Lower bounds from spin-reflection positivity for a 12-site piece of the triangular lattice in the attractive Hubbard model

The sites, with one orbital each, lie on a triangular grid:

   1       2   3
 4   5   6   7   8
       9  10      11  12

The 18 nearest-neighbour bonds are 2–3, 4–5–6–7–8, 9–10, 11–12, 1–4, 1–5, 2–6, 2–7, 3–7, 3–8, 5–9, 6–9, 6–10, 7–10 and 8–11. The Hamiltonian is H = −t Σ hᵢⱼ + U Σ nᵢ↑nᵢ↓, where hᵢⱼ = Σσ (c†ᵢσ cⱼσ + h.c.) hops along a bond. Here t = −1 and U = −6, so energies are in units of |t|.

E(N) is the lowest energy of this finite lattice model with N electrons. We certify E(8) and its even neighbours.

Bounds are rounded outwards (lower ones down, upper ones up), unless marked ≈. Differences and percentages come from the printed numbers, and errors marked < are rounded up.

Every multiplet of 8 electrons has a state with four of each spin. Its amplitudes form a 495×495 matrix W, indexed by the up and down occupations a and b. H acts as L(W) = TW + WT + D∘W, where T is the one-body operator for four spinless fermions, ∘ multiplies entries and D(a, b) = −6a·b. So D is minus a Gram matrix.

Replacing a Hermitian W by |W| can't raise that term and changes no other, so some lowest state has W₀ ⪰ 0 (Lieb). If W ≻ 0 and L(W) ⪰ eW, then E(8) tr(W₀W) = tr(W₀L(W)) ≥ e tr(W₀W). This matrix form of Barta's bound needs only 495×495 factorizations for 245,025 amplitudes. The one-electron levels are −2.0819, −1.8923, −1.6924, −1.1494, −1, −0.7224, −0.2469, 0.1504, 1.0965, 1.5522, 2.3749 and 3.6114. W = 1 has L(W) = 2T − 24, so the lowest four give e ≈ 2×(−6.8160) − 24 = −37.6320. The best determinant found gives −27.86135 and a converged Lanczos vector −29.28878. Errors below are measured from the latter, as shares of the correlation energy between the two, 1.42743.

The matrix exp(−βT) is a number-projected BCS state, and multiplying its entries by exp(−gD), a Gutzwiller factor, keeps it positive. With tr W² = 1 and δ = 10⁻⁷ added to the diagonal, the largest e and the Rayleigh quotient bracket E(8) (a dash is below −100):

β | g = 0 | g = 0.05 | g = 0.1 | g = 0.2 | g = 0.3
0.15 | [−32.9, −27.6] | [−33.9, −26.9] | [−34.7, −26.3] | [−35.9, −25.3] | [−36.7, −24.7]
0.3 | [−36.6, −28.62] | [−31.4, −28.37] | [−32.6, −27.7] | [−34.5, −26.4] | [−35.8, −25.4]
0.4 | [−58, −28.52] | [−30.4, −28.73] | [−31.6, −28.33] | [−33.7, −26.9] | [−35.3, −25.7]
0.7 | [–, −27.3] | [−47, −28.62] | [−30.4, −28.95] | [−32.1, −27.9] | [−34.1, −26.5]
1.5 | [–, −24.9] | [−70, −27.2] | [−41, −28.50] | [−32.6, −28.56] | [−32.9, −27.2]
3 | [–, −23.6] | [−82, −26.0] | [−51, −27.6] | [−40, −28.39] | [−40, −27.3]

The best lower bound here, at β = 0.4 and g = 0.05, errs by 78%, and the best upper bound, at β = 0.7 and g = 0.1, by 24%. Lanczos vectors grown from W = 1 needn't be positive, so δ is tuned for their lower bounds.

steps | least eigenvalue of W | δ | E(8) ≥ | error | E(8) ≤ | error
4 | −0.01 | 0.03 | −31.40 | 148% | −28.662 | 44%
8 | −0.009 | 0.03 | −31.33 | 143% | −29.102 | 13%
12 | −0.009 | 0.03 | −33.72 | 310% | −29.222 | 4.7%
16 | −0.002 | 0.03 | −33.51 | 296% | −29.264 | 1.7%
24 | −0.001 | 0.01 | −32.02 | 191% | −29.2868 | 0.14%
32 | −10⁻⁴ | 0.001 | −30.47 | 83% | −29.28868 | 0.0070%
48 | 3×10⁻⁶ | 3×10⁻⁵ | −29.48 | 13% | −29.28878 | <0.0008%

After 139 Lanczos steps, W's eigenvalues begin 0.529, 0.314, 0.262, 0.215 and 0.205. With δ = 10⁻⁹ it proves −29.28880 ≤ E(8) ≤ −29.28878, in 3.1 s. Other sectors go the same way.

N | size of W | free electrons | E(N) ≥ | E(N) ≤ | E(N) − E(N − 2)
2 | 12 | −4.1638 | −7.6658 | −7.6657 | –
4 | 66 | −7.9484 | −15.1297 | −15.1296 | [−7.4640, −7.4638]
6 | 220 | −11.3332 | −22.3208 | −22.3207 | [−7.1912, −7.1910]
8 | 495 | −13.6320 | −29.2888 | −29.2887 | [−6.9681, −6.9679]
10 | 792 | −15.6320 | −36.0112 | −36.0111 | [−6.7225, −6.7223]
12 | 924 | −17.0768 | −42.6303 | −42.6302 | [−6.6192, −6.6190]

So at N = 8 the next pair costs 0.2454 to 0.2458 more than the last, against 0.2988 for free electrons.